Sturmian bounds for H₅⁴⁺ as a piece of the face-centred cubic lattice

Nuclei 1–5, each of charge 1, are fixed at (0,0,1), (0,1,0), (1,1,1), (2,1,0) and (2,2,1), in units of 4/√2. An electron in ℝ³, at distances r₁, …, r₅ from them, has H = −½Δ − 1/r₁ − … − 1/r₅ in atomic units. We enclose its ground energy E.

Bounds are rounded outwards (lower ones down, upper ones up), and the ratios Mv/v up for E's lower bound and down for its upper one. Gaps and percentages of −E come from the printed bounds.

The point group C₂ makes the sites within {1,5} and {2,4} equivalent. The table gives the distances Rᵢⱼ, the potential of the other charges Zⱼ, and ⟨H⟩ (rounded up) in each nucleus's own 1s orbital. Distances, overlaps and matrices are shown rounded, but used unrounded.
site | to 1 | to 2 | to 3 | to 4 | to 5 | Σ Zⱼ/Rᵢⱼ | 1s energy
1 | 0 | 4 | 4 | 6.93 | 8 | 0.769 | −1.26
2 | 4 | 0 | 4 | 5.66 | 6.93 | 0.821 | −1.32
3 | 4 | 4 | 0 | 4 | 4 | 1.00 | −1.49
Site 3 gives E ≤ −1.49, and merging all 5 units of charge gives E ≥ −12.5.

In the inner product of −½Δ + k²/2, k/rᵢ = Σₙ Pᵢₙ/n, where Pᵢₙ projects on the n² Sturmians of shell n about site i (hydrogen orbitals, all with exponent k). So H ≥ −k²/2 exactly when K = Σ ZᵢPᵢₙ/n is at most k (Birman–Schwinger). Past shell N, replacing 1/n by 1/(N+1) raises K and gives a lower bound on E, while replacing it by 0 gives an upper bound. As Σₙ Pᵢₙ = 1, either leaves a finite matrix.

For N = 1, K ≤ 2.5 + ½Σ ZᵢPᵢ₁, and that sum's nonzero eigenvalues are those of Mᵢⱼ = S(Rᵢⱼ)Zⱼ, with the overlap S(R) = (1+kR)e^(−kR). For a positive v, the top one lies between the least and greatest (Mv)ᵢ/vᵢ (Collatz–Wielandt). At k = 3.05, S(4) = 6.6×10⁻⁵ and the rest are under 0.0005. With v = 1 the greatest ratio is 1.001. So K ≤ 2.5 + 1.001/2 ≤ 3.05, and E ≥ −4.65125.
For the upper bound, K ≥ Σ ZᵢPᵢ₁. At k = 1.13, S(4) = 0.060, S(5.66) = 0.012, S(6.93) = 0.0035 and S(8) = 0.0012. Here are M, with its columns summed over equivalent sites, and a v:
M | 1,5 | 2,4 | 3 | v | Mv/v
1 | 1.001 | 0.064 | 0.060 | 2 | 1.154
2 | 0.064 | 1.012 | 0.060 | 2 | 1.166
3 | 0.120 | 0.120 | 1 | 3 | 1.160
So K reaches 1.154 ≥ 1.13, and E ≤ −0.63845.

More shells, with k tuned, give these bounds in interval arithmetic. Only functions invariant under C₂ are needed, as the ground state is positive.
N | functions | tail 5/(N+1) | lower | upper | gap/(−E) | time
1 | 3 | 5/2 | −4.51 | −0.66 | 252% | 20 ms
2 | 13 | 5/3 | −2.73 | −0.82 | 125% | 20 ms
3 | 36 | 5/4 | −2.03 | −1.06 | 64% | 20 ms
4 | 76 | 1 | −1.72 | −1.26 | 30% | 30 ms
6 | 229 | 5/7 | −1.573 | −1.482 | 6.0% | 70 ms
8 | 512 | 5/9 | −1.549 | −1.511 | 2.5% | 0.2 s
12 | 1628 | 5/13 | −1.539 | −1.526 | 0.85% | 2.7 s
From N = 8 to 12 the gap falls like N^−2.6. The upper bound passes site 3's −1.49 by N = 8. An uncertified Ritz calculation in 251 Gaussians gives −1.533.

A cut only misprices the weight beyond it. Here, uncertified, are the N = 12 trial state's weights ⟨Pᵢₙ⟩ in percent, the Gaussians' ⟨1/rᵢ⟩ = −∂E/∂Zᵢ, and the same derivative of the N = 2 lower bound.
site | n=1 | 2 | 3 | 4 | 5 | 6 | 7 | n>7 | ⟨1/rᵢ⟩ | at N=2
1 | 1.9 | 3.9 | 11.6 | 24.6 | 27.6 | 15.1 | 5.7 | 9.6 | 0.263 | 1.01
2 | 3.9 | 6.0 | 14.1 | 26.3 | 26.2 | 11.4 | 3.6 | 8.5 | 0.296 | 1.02
3 | 57.5 | 24.9 | 8.9 | 4.5 | 2.2 | 0.6 | 0.5 | 0.9 | 0.847 | 1.36
So ⟨−½Δ⟩ ≈ −1.533 + 2×0.263 + 2×0.296 + 0.847 ≈ 0.43. Cutting only some sites from 8 shells to 2 drops the lower bound from −1.549 to −1.961 for {1,5} (27% of −E), −1.955 for {2,4} (27%) and −1.598 for {3} (3.2%).

Taking one nucleus away, with the others fixed, releases its repulsion less the rise in E:
removed | N | new E | repulsion lost | net energy released
1 | 8 | [−1.319, −1.290] | [0.769, 0.770] | [0.520, 0.563]
2 | 10 | [−1.294, −1.276] | [0.821, 0.822] | [0.558, 0.590]
3 | 11 | [−1.128, −1.103] | 1 | [0.564, 0.602]
These bounds don't decide whether losing 2 or 3 releases most.